Contact forces on a line: energy bounds for AAB, AAAB, AAAAB and AAAAAB with masses 2 : 1

Particles on a continuous line, at zero total momentum, have H = Σpᵢ²/2mᵢ − Σgᵢⱼ δ(xᵢ − xⱼ), with ħ = 1, masses m_A = 2 and m_B = 1, and couplings g_AA = 1 and g_AB = 1. Like particles are bosons. Bound the bottom E of the spectrum of AAB, AAAB, AAAAB and AAAAAB, and test its stability.

Bounds given as decimals are rounded outwards (lower ones down, upper ones up), and decimal values of ε down. Percentages come from the printed numbers.

Pairs. If the kinetic energy is shared out as Σaᵢⱼpᵢⱼ², with pᵢⱼ conjugate to xᵢ − xⱼ, each attractive pair contributes at least −g²/4a. With μ the reduced mass, the naive a = 1/[2μ(N − 1)], for N particles, drops the pairs' overall motion, and Hall and Post's a = (mᵢ + mⱼ)/(2μΣm) does not. Their optimized version also mixes spectators' momenta into each pᵢⱼ (particles are numbered alphabetically). Percentages are gaps to the best upper bound, relative to its size.
For AAB, the attractive pairs AA and AB get a = (1/4, 3/8) and E ≥ −1 + 2 × (−2/3) = −7/3 (51%), or a = (2/5, 9/20) and E ≥ −5/8 + 2 × (−5/9) = −125/72 (12%). With p₁₂ = (p₁ − p₂)/2 and p₁₃ = (p₁ − p₃)/2 + (1/7)p₂, the shares can be a = (0.3818, 0.4631), rounded down, and E ≥ −1.735 (12%).
For AAAB, the attractive pairs AA and AB get a = (1/6, 1/4) and E ≥ 3 × (−3/2) + 3 × (−1) = −15/2 (81%), or a = (2/7, 9/28) and E ≥ 3 × (−7/8) + 3 × (−7/9) = −119/24 (20%). With p₁₂ = (p₁ − p₂)/2 and p₁₄ = (p₁ − p₄)/2 + (1/7)(p₂ + p₃), the shares can be a = (0.27636, 0.33496), rounded down, and E ≥ −4.953 (19%).
For AAAAB, the attractive pairs AA and AB get a = (1/8, 3/16) and E ≥ 6 × (−2) + 4 × (−4/3) = −52/3 (101%), or a = (2/9, 1/4) and E ≥ 6 × (−9/8) + 4 × (−1) = −43/4 (25%). With p₁₂ = (p₁ − p₂)/2 and p₁₅ = (p₁ − p₅)/2 + (1/7)(p₂ + p₃ + p₄), the shares can be a = (0.21653, 0.26234), rounded down, and E ≥ −10.740 (25%).
For AAAAAB, the attractive pairs AA and AB get a = (1/10, 3/20) and E ≥ 10 × (−5/2) + 5 × (−5/3) = −100/3 (115%), or a = (2/11, 9/44) and E ≥ 10 × (−11/8) + 5 × (−11/9) = −715/36 (28%). With p₁₂ = (p₁ − p₂)/2 and p₁₆ = (p₁ − p₆)/2 + (1/7)(p₂ + p₃ + p₄ + p₅), the shares can be a = (0.1780, 0.2156), rounded down, and E ≥ −19.85 (28%).

Orderings. Cut space into the orderings of the particles, and split each contact's g into shares y and y′ for the two orderings that meet there. In one ordering, give the particles numbers u that step up by y from left to right. Completing the squares |∂ᵢΨ + 2mᵢuᵢΨ|², with Σmu shifted to 0, absorbs those shares and leaves the energy ε = −2[Σmu² − (Σmu)²/Σm], so E ≥ min ε. One choice is y = g/2. Another is Barta's, 2mᵢuᵢ = −∂ᵢ ln ψ for ψ = exp(−Σκᵢⱼ|xᵢ − xⱼ|) with κ = μg, and then ε is ψ's local energy. Mirror images are counted together.
For AAB, κ = 1 (AA) and 2/3 (AB).
ordering | ε for y = g/2 | 2mu from ψ | its ε
AAB | −7/5 | −5/3, 1/3, 4/3 | −29/18
ABA | −2 | −5/3, 0, 5/3 | −25/18
Halving is limited by ABA, where u = (0, 1/2, 1) and E ≥ −2[9/4 − (5/2)²/5] = −2 (29%). Barta's choice is limited by AAB, and gives E ≥ −29/18 (4.0%).
For AAAB, κ = 1 (AA) and 2/3 (AB).
ordering | ε for y = g/2 | 2mu from ψ | its ε
AAAB | −26/7 | −8/3, −2/3, 4/3, 2 | −13/3
AABA | −34/7 | −8/3, −2/3, 2/3, 8/3 | −35/9
Halving is limited by AABA, where u = (0, 1/2, 1, 3/2) and E ≥ −2[6 − 5²/7] = −34/7 (17%). Barta's choice is limited by AAAB, and gives E ≥ −13/3 (4.5%).
For AAAAB, κ = 1 (AA) and 2/3 (AB).
ordering | ε for y = g/2 | 2mu from ψ | its ε
AAAAB | −70/9 | −11/3, −5/3, 1/3, 7/3, 8/3 | −9
AAABA | −85/9 | −11/3, −5/3, 1/3, 4/3, 11/3 | −25/3
AABAA | −10 | −11/3, −5/3, 0, 5/3, 11/3 | −73/9
Halving is limited by AABAA, where u = (0, 1/2, 1, 3/2, 2) and E ≥ −2[14 − 9²/9] = −10 (16%). Barta's choice is limited by AAAAB, and gives E ≥ −9 (4.4%).
For AAAAAB, κ = 1 (AA) and 2/3 (AB).
ordering | ε for y = g/2 | 2mu from ψ | its ε
AAAAAB | −155/11 | −14/3, −8/3, −2/3, 4/3, 10/3, 10/3 | −145/9
AAAABA | −179/11 | −14/3, −8/3, −2/3, 4/3, 2, 14/3 | −137/9
AAABAA | −191/11 | −14/3, −8/3, −2/3, 2/3, 8/3, 14/3 | −133/9
Halving is limited by AAABAA, where u = (0, 1/2, 1, 3/2, 2, 5/2) and E ≥ −2[101/4 − (27/2)²/11] = −191/11 (12%). Barta's choice is limited by AAAAAB, and gives E ≥ −145/9 (4.0%).

Best shares. Maximizing min ε, with y + y′ ≥ g at each contact, is a convex problem, whose solution is rounded here. The last column compares its multipliers with the orderings' probabilities in the best one-term trial state, each rounded so that they add up to 1. For AAB:
ordering | y | ε | probability
AAB | 0.5, 0.56 | −1.550 | 0.731 / 0.723
ABA | 0.44, 0.44 | −1.549 | 0.269 / 0.277
So E ≥ −1.550, and with six decimals in y, E ≥ −1.54951 (0.061%, 0.06 s).
For AAAB:
ordering | y | ε | probability
AAAB | 0.5, 0.5, 0.619 | −4.147 | 0.594 / 0.587
AABA | 0.5, 0.5, 0.381 | −4.150 | 0.406 / 0.413
So E ≥ −4.150, and with six decimals in y, E ≥ −4.1478 (0.058%, 0.01 s).
For AAAAB:
ordering | y | ε | probability
AAAAB | 0.5, 0.5, 0.5, 0.679 | −8.631 | 0.508 / 0.493
AAABA | 0.5, 0.5, 0.56, 0.321 | −8.630 | 0.337 / 0.347
AABAA | 0.5, 0.44, 0.44, 0.5 | −8.618 | 0.155 / 0.160
So E ≥ −8.631, and with six decimals in y, E ≥ −8.6282 (0.043%, 0.02 s).
For AAAAAB:
ordering | y | ε | probability
AAAAAB | 0.5, 0.5, 0.5, 0.5, 0.738 | −15.50 | 0.448 / 0.437
AAAABA | 0.5, 0.5, 0.5, 0.619, 0.262 | −15.49 | 0.292 / 0.298
AAABAA | 0.5, 0.5, 0.5, 0.381, 0.5 | −15.49 | 0.260 / 0.265
So E ≥ −15.50, and with six decimals in y, E ≥ −15.4905 (0.034%, 0.02 s).

Upper bounds. The state exp(−Σ c × gap between neighbours) is continuous if each rate c depends only on the two groups that the gap separates, and an ordering then has weight Π1/c, as does its mirror image.
For AAB, ψ has c = 5/3 (A|AB) and 4/3 (B|AA), and the weighted mean of its ε gives E ≤ −65/42. Rates (1.7, 1.3) give −1.54808, and a sum of six such terms gives −1.54856 (0.07 s).
For AAAB, ψ has c = 8/3 (A|AAB), 2 (B|AAA) and 10/3 (AA|AB), and the weighted mean of its ε gives E ≤ −29/7. Rates (2.7, 1.9, 3.3) give −4.1437, and a sum of six such terms gives −4.1454 (0.4 s).
For AAAAB, ψ has c = 11/3 (A|AAAB), 8/3 (B|AAAA), 16/3 (AA|AAB) and 5 (AB|AAA), and the weighted mean of its ε gives E ≤ −181/21. Rates (3.7, 2.6, 5.4, 5) give −8.6229, and a sum of six such terms gives −8.6245 (0.8 s).
For AAAAAB, ψ has c = 14/3 (A|AAAAB), 10/3 (B|AAAAA), 22/3 (AA|AAAB), 20/3 (AB|AAAA) and 8 (AAA|AAB), and the weighted mean of its ε gives E ≤ −325/21. Rates (4.7, 3.2, 7.4, 6.6, 8) give −15.4835, and a sum of six such terms gives −15.4853 (2.0 s).

Result. The same method bounds the fragments, whose energies are the break-up thresholds. For AAB, −1.54951 ≤ E ≤ −1.54856. The thresholds obey E(AA) ≥ −1/2 and E(AB) ≥ −1/3, so AAB is stable by at least 1.0. For AAAB, −4.1478 ≤ E ≤ −4.1454. The thresholds obey E(AAA) ≥ −2.0000, E(AAB) ≥ −1.5496 and E(AB) + E(AA) ≥ −0.8334, so AAAB is stable by at least 2.1. For AAAAB, −8.6282 ≤ E ≤ −8.6245. The thresholds obey E(AAAA) ≥ −5.0000, E(AAAB) ≥ −4.1478, E(AAA) + E(AB) ≥ −2.3334 and E(AAB) + E(AA) ≥ −2.0496, so AAAAB is stable by at least 3.6. For AAAAAB, −15.4905 ≤ E ≤ −15.4853. The thresholds obey E(AAAAA) ≥ −10.0000, E(AAAAB) ≥ −8.6282, E(AAAA) + E(AB) ≥ −5.3334 and E(AAAB) + E(AA) ≥ −4.6478, and the rest are no lower than the last, so AAAAAB is stable by at least 5.4.